The best order of 9 unequal line charges in a linear harmonic trap

9 classical particles move on the x axis: 3 of kind A (charge q = 2, trap energy x²), 4 of kind B (charge q = 4, trap energy 2x²) and 2 of kind C (charge q = 9, trap energy 4.5x²). A pair at distance r adds −qq′ ln r. Find the order in the ground state, and enclose its energy E₀.

Bounds, including the cost of other orders, are rounded outwards (lower ones down, upper ones up), and the closest rival's energy down and its slack up. Percentages come from the printed bounds.

Clusters first. Write each trap energy as kx²/2. The k total 40, so Lagrange's identity bounds the trap energy below by Σ_pairs kk′r²/80, and each pair can be minimized alone.
pair | number | energy | best r | minimum
AA | 3 | (1/20)r² − 4 ln r | 6.325 | −5.3778
AB | 12 | (1/10)r² − 8 ln r | 6.325 | −10.7555
AC | 6 | (9/40)r² − 18 ln r | 6.325 | −24.1999
BB | 6 | (1/5)r² − 16 ln r | 6.325 | −21.5110
BC | 8 | (9/20)r² − 36 ln r | 6.325 | −48.3998
CC | 1 | (81/80)r² − 81 ln r | 6.325 | −108.8996
So E₀ ≥ −915.57. The sum of a triple's three such pair energies has the minimum (certified as below) AAA −14.747 (×1), ABA −24.961 (×12), ACA −51.303 (×6), ABB −39.778 (×18), ACB −78.904 (×24), ACC −149.172 (×3), BBB −58.988 (×4), BCB −110.247 (×12), BCC −190.806 (×4). Each pair lies in 7 triples, and dividing the total by 7 gives E₀ ≥ −857.36. The 126 clusters of 4, divided by 21, give −814.31. The 126 clusters of 5, divided by 35, give −782.83.

In a fixed order each pair energy is convex in x′ − x, so it lies above its tangent at trial positions, a constant force qq′/r. The particles then decouple. With G the net force on one from the others, minimizing kx²/2 − Gx gives E ≥ E_trial − Σ (kx − G)²/(2k) for that whole order. Take AABBCCBBA at −7.45, −6.29, −4.92, −3.32, −1.11, 1.8, 4.08, 5.79, 7.38. For each later particle, a row gives the distance, the pair energy and the force on that particle.
A₁ | 1.16, −0.5937, 3.44828 | 2.53, −7.4258, 3.16206 | 4.13, −11.3462, 1.93705 | 6.34, −33.2438, 2.83912 | 9.25, −40.0432, 1.94595 | 11.53, −19.5596, 0.69384 | 13.24, −20.6659, 0.60423 | 14.83, −10.7866, 0.26972
A₂ | 1.37, −2.5185, 5.83942 | 2.97, −8.7085, 2.6936 | 5.18, −29.6065, 3.4749 | 8.09, −37.6313, 2.22497 | 10.37, −18.7113, 0.77146 | 12.08, −19.9324, 0.66225 | 13.67, −10.4608, 0.29261
B₃ | 1.6, −7.5201, 10 | 3.81, −48.1547, 9.44882 | 6.72, −68.5832, 5.35714 | 9, −35.1556, 1.77778 | 10.71, −37.9388, 1.49393 | 12.3, −20.0768, 0.65041
B₄ | 2.21, −28.5477, 16.28959 | 5.12, −58.7936, 7.03125 | 7.4, −32.0237, 2.16216 | 9.11, −35.35, 1.75631 | 10.7, −18.9619, 0.74766
C₅ | 2.91, −86.5204, 27.83505 | 5.19, −59.2824, 6.93642 | 6.9, −69.5348, 5.21739 | 8.49, −38.5, 2.12014
C₆ | 2.28, −29.6703, 15.78947 | 3.99, −49.8165, 9.02256 | 5.58, −30.9454, 3.22581
B₇ | 1.71, −8.5839, 9.35673 | 3.3, −9.5514, 2.42424
B₈ | 1.59, −3.7099, 5.03145
particle | G | kx | slack
A₁ | −14.90025 | −14.9 | 1.56×10⁻⁸
A₂ | −12.51093 | −12.58 | 0.00119
B₃ | −19.7266 | −19.68 | 0.000271
B₄ | −13.35632 | −13.28 | 0.000728
C₅ | −10.05657 | −9.99 | 0.000246
C₆ | 16.35652 | 16.2 | 0.00136
B₇ | 16.35016 | 16.32 | 0.000114
B₈ | 23.08195 | 23.16 | 0.000761
A₉ | 14.76204 | 14.76 | 1.04×10⁻⁶
The rows' pair energies sum to −143.6648 − 127.5693 − 217.4292 − 173.6769 − 253.8376 − 110.4322 − 18.1353 − 3.7099, and the trap adds 340.4541. The minimum for AABBCCBBA is therefore in [−708.0058, −708.0010].

trial for AABBCCBBA | lower | upper | gap/(Σ_pairs qq′)
equal spacing 1.9 from −8, matched to the equilibrium | −778 | −683 | 14%
equilibrium rounded to 0.1 | −708.11 | −707.97 | 0.021%
equilibrium rounded to 0.01 | −708.0058 | −708.0010 | 0.00070%
equilibrium rounded to 0.001 | −708.002109 | −708.002089 | 2.9×10⁻⁶%
Here Σ_pairs qq′ = 681. Measured from the final upper bound, the cluster bounds leave 30%, 22%, 16% and 11%.

The closest rival, AABCCBBBA, taken at −7.41, −6.24, −4.84, −2.49, 0.44, 2.61, 4.16, 5.82, 7.41, has the unbalanced forces −0.028, 0.06, −0.03, −0.08, −0.05, 0.085, −0.088, 0.104, −0.044, so it can't go below its energy less its slack, −707.742 − 0.006 = −707.748. Certifying all 636 orders (up to reflection) at their equilibria, in interval arithmetic, took 1.6 s. The table has the lowest 14 and the highest two.
rank | order | spacings | E, at least
1 | AABBCCBBA | 1.16, 1.36, 1.60, 2.21, 2.92, 2.28, 1.70, 1.59 | −708.002093
2 | AABCCBBBA | 1.18, 1.39, 2.35, 2.93, 2.17, 1.54, 1.67, 1.58 | −707.743
3 | ABABCCBBA | 1.57, 1.30, 1.23, 2.20, 2.91, 2.28, 1.70, 1.59 | −707.728
4 | AABCBCBBA | 1.17, 1.39, 2.33, 2.19, 2.17, 2.26, 1.70, 1.59 | −707.699
5 | ABBCACBBA | 1.59, 1.70, 2.26, 1.83, 1.83, 2.26, 1.70, 1.59 | −707.694
6 | ABBACCBBA | 1.58, 1.67, 1.22, 1.83, 2.91, 2.28, 1.70, 1.59 | −707.690
7 | ABACCBBBA | 1.59, 1.35, 1.94, 2.93, 2.17, 1.54, 1.67, 1.58 | −707.565
8 | ABACBCBBA | 1.59, 1.35, 1.93, 2.18, 2.17, 2.26, 1.70, 1.59 | −707.516
9 | AABBCCBAB | 1.16, 1.36, 1.60, 2.21, 2.91, 2.27, 1.30, 1.44 | −707.447
10 | AAABCCBBB | 1.15, 0.99, 1.27, 2.26, 2.91, 2.22, 1.62, 1.84 | −707.385
11 | AABACCBBB | 1.16, 1.36, 1.26, 1.87, 2.91, 2.22, 1.62, 1.84 | −707.336
12 | AABBCBCBA | 1.16, 1.36, 1.59, 2.20, 2.17, 2.22, 2.47, 1.62 | −707.336
13 | AABBCCABB | 1.16, 1.36, 1.60, 2.21, 2.91, 1.88, 1.28, 1.84 | −707.333
14 | ABABCCBAB | 1.57, 1.30, 1.23, 2.20, 2.91, 2.27, 1.30, 1.44 | −707.172
635 | CBAAABBBC | 2.34, 1.11, 0.77, 0.75, 1.04, 1.39, 1.47, 2.36 | −695.70
636 | CBBAAABBC | 2.36, 1.46, 1.05, 0.75, 0.75, 1.05, 1.46, 2.36 | −695.60
The first equilibrium's energy is at most −708.002092. So −708.002093 ≤ E₀ ≤ −708.002092, and the ground state is AABBCCBBA. Any inequivalent order costs at least 0.25 more, about 0.037% of Σ_pairs qq′.